A particle in a convex hexagon

The vertices are A(0, 0), B(6, 0), C(6, 4), D(2, 5), E(1, 5) and F(0, 4). Bound the lowest eigenvalue λ of the continuum −∇² with hard walls.

Bounds are rounded outwards (lower ones down, upper ones up), and mean energies are rounded up. Gaps and errors come from the printed bounds.

Each side has a linear function d that vanishes on it, and a point's distance from it is d/|∇d|.

side | function | length | value at (3, 2) | length/distance
AB | d₁ = y | 6 | 2 | 3
BC | d₂ = 6 − x | 4 | 3 | 4/3
CD | d₃ = 22 − x − 4y | √17 | 11 | 17/11
DE | d₄ = 5 − y | 1 | 3 | 1/3
EF | d₅ = x + 4 − y | √2 | 5 | 2/5
FA | d₆ = x | 4 | 3 | 4/3

The area is S = 27.5, the perimeter P = 20.537, and the last column adds up to Q = 7.9455. As 4d₁ + d₃ + d₆ = 22, the inradius is R ≤ 22/(4 + √17 + 1) ≤ 2.412. With j = 2.4048255… the first zero of J₀, the classical inequalities for convex regions give:

name | inequality | bound
Hersch | λ ≥ (π/2R)² | 0.4241
Makai | λ ≥ (πP/4S)² | 0.3440
Faber–Krahn | λ ≥ πj²/S | 0.6606
Pólya–Szegő | λ ≤ j²Q/2S | 0.8355
Pólya | λ ≤ (πP/2S)² | 1.377

Next, |∇ψ|² = (∂yψ)² + (∂xψ)². The longest chords in these directions are 5×(0, 1) (between E and (1, 0)) and 6×(1, 0) (between F and C). On a chord t×v, the squared derivative along v costs at least π²/t², so λ ≥ π²(1/25 + 1/36) ≥ 0.6689.

Barta's bound is the infimum of −∇²φ/φ for a positive φ. With φ = d₁ d₂^0.8 d₃^0.7 d₄^0.3 d₅^0.1 d₆^0.9 that ratio is

0.16/d₂² + 3.57/d₃² + 0.21/d₄² + 0.18/d₅² + 0.09/d₆² + 5.6/(d₁d₃) + 0.6/(d₁d₄) + 0.2/(d₁d₅) − 1.12/(d₂d₃) + 0.16/(d₂d₅) + 1.44/(d₂d₆) − 1.68/(d₃d₄) − 0.42/(d₃d₅) + 1.26/(d₃d₆) − 0.06/(d₄d₅) − 0.18/(d₅d₆).

Exact Bernstein coefficients on 17 triangles show it to be at least 0.548. At (2.8, 2.5), where d = (2.5, 3.2, 9.2, 2.5, 4.3, 2.8), it is 0.5497. This bound is below Faber–Krahn's.

Crouzeix–Raviart elements prove λ₂ ≥ 1.55, so Temple's bound is mean − variance/(1.55 − mean). The trial states are d₁d₂d₃d₄d₅d₆ times a polynomial. The mean energy and variance below belong to the polynomial that is best for Temple, and Rayleigh's upper bound has its own.

degree | terms | mean | variance | Temple | Rayleigh | gap/Rayleigh | time
0 | 1 | 1.065 | 0.920 | no bound | 1.065 | – | 7 ms
1 | 3 | 0.84145 | 0.1791 | 0.5886 | 0.8145 | 28% | 8 ms
2 | 6 | 0.8191 | 0.1612 | 0.5985 | 0.7665 | 22% | 10 ms
4 | 15 | 0.8390 | 0.1516 | 0.6257 | 0.7392 | 15% | 20 ms
6 | 28 | 0.88791 | 0.1453 | 0.6684 | 0.7315 | 8.6% | 30 ms
8 | 45 | 0.92843 | 0.1466 | 0.6925 | 0.7288 | 5.0% | 50 ms

Lehmann–Goerisch with 546 quintic finite-element functions gives 0.7267505 ≤ λ ≤ 0.7267516. Measured from the latter, Temple's error at degree 8 is about 17 times Rayleigh's. At D, with 166.0°, ψ grows as r^1.08, but these polynomials as r².